A wire network of eight cells at flux 3/8 per square

1 2 3
4 5 3
6 7 8

Equal digits mark the unit squares of one cell, and thin wires follow the cells' outlines. With f = 3/8 flux quanta per square, bound the lowest eigenvalue λ of (−i d/ds − a)², where a is the vector potential along a wire and junctions are Kirchhoff. In a superconductor, λ sets the Little–Parks shift of Tc.

Bounds are rounded outwards (lower ones down, upper ones up). Percentages come from the printed bounds.

From the picture's lower left corner, the junctions are at A(1, 3), B(2, 3), C(0, 2), D(1, 2), E(2, 2), F(0, 1), G(1, 1), H(2, 1), I(3, 1), J(1, 0), K(2, 0). A ring of length P whose flux is δ from an integer costs at least (2πδ/P)². Share out each wire's kinetic energy among rings:

cells enclosed | wires | P | flux | level | share | share×level ≥
1 | AC AD CD | 4 | 3/8 | 9π²/256 | 1/3 | 0.115
2 | AB AD BE DE | 4 | 3/8 | 9π²/256 | 1/6 | 0.057
4 | CD CF DG FG | 4 | 3/8 | 9π²/256 | 1/6 | 0.057
6 | FG FJ GJ | 4 | 3/8 | 9π²/256 | 1/3 | 0.115
8 | HI HK IK | 4 | 3/8 | 9π²/256 | 1/3 | 0.115
2, 3, 5 | AB AD BI DG GH HI | 8 | 3/2 | π²/64 | 1/2 | 0.077
3, 5, 7 | BE BI DE DG GJ HI HK JK | 10 | 3/2 | π²/100 | 1/6 | 0.016
3, 7, 8 | BE BI EH GH GJ IK JK | 10 | 3/2 | π²/100 | 1/3 | 0.032
1, 2, 4, 5 | AB AC BE CF EH FG GH | 8 | 3/2 | π²/64 | 1/6 | 0.025
1, 2, 4, 6 | AB AC BE CF DE DG FJ GJ | 10 | 3/2 | π²/100 | 1/6 | 0.016
4, 5, 6, 7 | CD CF DE EH FJ HK JK | 8 | 3/2 | π²/64 | 1/2 | 0.077

No wire's shares may exceed 1 in all, and each wire collects share×level from every ring through it. The phase θ is for later.

wire | cells beside it | ℓ | θ = 2πf∫x dy | share used | cost per probability
AB | 2 | 1 | 0 | 1 | 0.057 + 0.077 + 0.025 + 0.016 = 0.175
AC | 1 | 2 | 0 | 2/3 | 0.115 + 0.025 + 0.016 = 0.156
AD | 1, 2 | 1 | −3π/4 | 1 | 0.115 + 0.057 + 0.077 = 0.249
BE | 2, 3 | 1 | −3π/2 | 1 | 0.057 + 0.016 + 0.032 + 0.025 + 0.016 = 0.146
BI | 3 | 3 | −9π/2 | 1 | 0.077 + 0.016 + 0.032 = 0.125
CD | 1, 4 | 1 | 0 | 1 | 0.115 + 0.057 + 0.077 = 0.249
CF | 4 | 1 | 0 | 1 | 0.057 + 0.025 + 0.016 + 0.077 = 0.175
DE | 2, 5 | 1 | 0 | 1 | 0.057 + 0.016 + 0.016 + 0.077 = 0.166
DG | 4, 5 | 1 | −3π/4 | 1 | 0.057 + 0.077 + 0.016 + 0.016 = 0.166
EH | 3, 5 | 1 | −3π/2 | 1 | 0.032 + 0.025 + 0.077 = 0.134
FG | 4, 6 | 1 | 0 | 2/3 | 0.057 + 0.115 + 0.025 = 0.197
FJ | 6 | 2 | 0 | 1 | 0.115 + 0.016 + 0.077 = 0.208
GH | 5, 7 | 1 | 0 | 1 | 0.077 + 0.032 + 0.025 = 0.134
GJ | 6, 7 | 1 | −3π/4 | 1 | 0.115 + 0.016 + 0.032 + 0.016 = 0.179
HI | 3, 8 | 1 | 0 | 1 | 0.115 + 0.077 + 0.016 = 0.208
HK | 7, 8 | 1 | −3π/2 | 1 | 0.115 + 0.016 + 0.077 = 0.208
IK | 8 | 2 | −9π/4 | 2/3 | 0.115 + 0.032 = 0.147
JK | 7 | 1 | 0 | 1 | 0.016 + 0.032 + 0.077 = 0.125

The cheapest wire bounds the whole, so λ ≥ 0.125, set by BI and JK. From above, London's trial state has constant modulus. If its phase winds (0, 0, 1, 1, 0, 0, 1, 0) times around the cells, its loop currents 2πj obey Kirchhoff's equations, with lengths as resistances and winding − flux as the source:

4j₁ − j₂ − j₄ = −3/8
−j₁ + 4j₂ − j₃ − j₅ = −3/8
−j₂ + 6j₃ − j₅ − j₈ = 1 − 3/4
−j₁ + 4j₄ − j₅ − j₆ = 1 − 3/8
−j₂ − j₃ − j₄ + 4j₅ − j₇ = −3/8
−j₄ + 4j₆ − j₇ = −3/8
−j₅ − j₆ + 4j₇ − j₈ = 1 − 3/8
−j₃ − j₇ + 4j₈ = −3/8

Thus j ≈ (−0.10381, −0.14072, −0.00610, 0.10049, −0.07796, −0.04126, 0.10947, −0.06791), and Σj×(right side) ≈ 0.29157. Times 4π², over the total length 23, this gives λ ≤ 0.5005. The windings (1, 0, 1, 0, 0, 0, 1, 0) give the next-lowest value, 0.5405.

Solving on each wire gives an exact count. The levels below k² number Σ⌊kℓ/π⌋ plus the negative pivots of the Hermitian matrix with diagonal Σ cot kℓ and off-diagonals −Σexp(iθ)/sin kℓ.

Here every kℓ is below π, so only the pivots count.

k | pivots, A to K | count
0.5469 | 3.80, 2.24, 3.32, 4.53, 2.83, 2.51, 4.62, 4.75, 0.472, 2.76, 0.0059 | 0
0.547 | 3.80, 2.24, 3.32, 4.53, 2.83, 2.51, 4.62, 4.75, 0.471, 2.76, −0.0019 | 1

The count gives 0.29909 ≤ λ ≤ 0.29921. The rings reach 42% of that upper bound, and London's exceeds it by 67%.

The three methods at this and other fields:

flux f | rings' bound, best shares | λ | London's bound | windings
1/12 | 0.0517 | 0.0833 to 0.0834 | 0.0870 | (0, 0, 0, 0, 0, 0, 0, 0)
1/6 | 0.129 | 0.216 to 0.217 | 0.259 | (0, 0, 1, 0, 0, 0, 0, 0)
1/4 | 0.165 | 0.284 to 0.285 | 0.414 | (0, 0, 1, 1, 0, 0, 0, 0)
1/3 | 0.0978 | 0.293 to 0.294 | 0.489 | (0, 0, 1, 1, 0, 0, 1, 0)
3/8 | 0.130 | 0.29909 to 0.29921 | 0.501 | (0, 0, 1, 1, 0, 0, 1, 0)
5/12 | 0.0930 | 0.301 to 0.302 | 0.508 | (0, 1, 1, 1, 0, 0, 1, 0)
1/2 | 0.154 | 0.294 to 0.295 | 0.494 | (0, 1, 1, 1, 0, 0, 1, 0)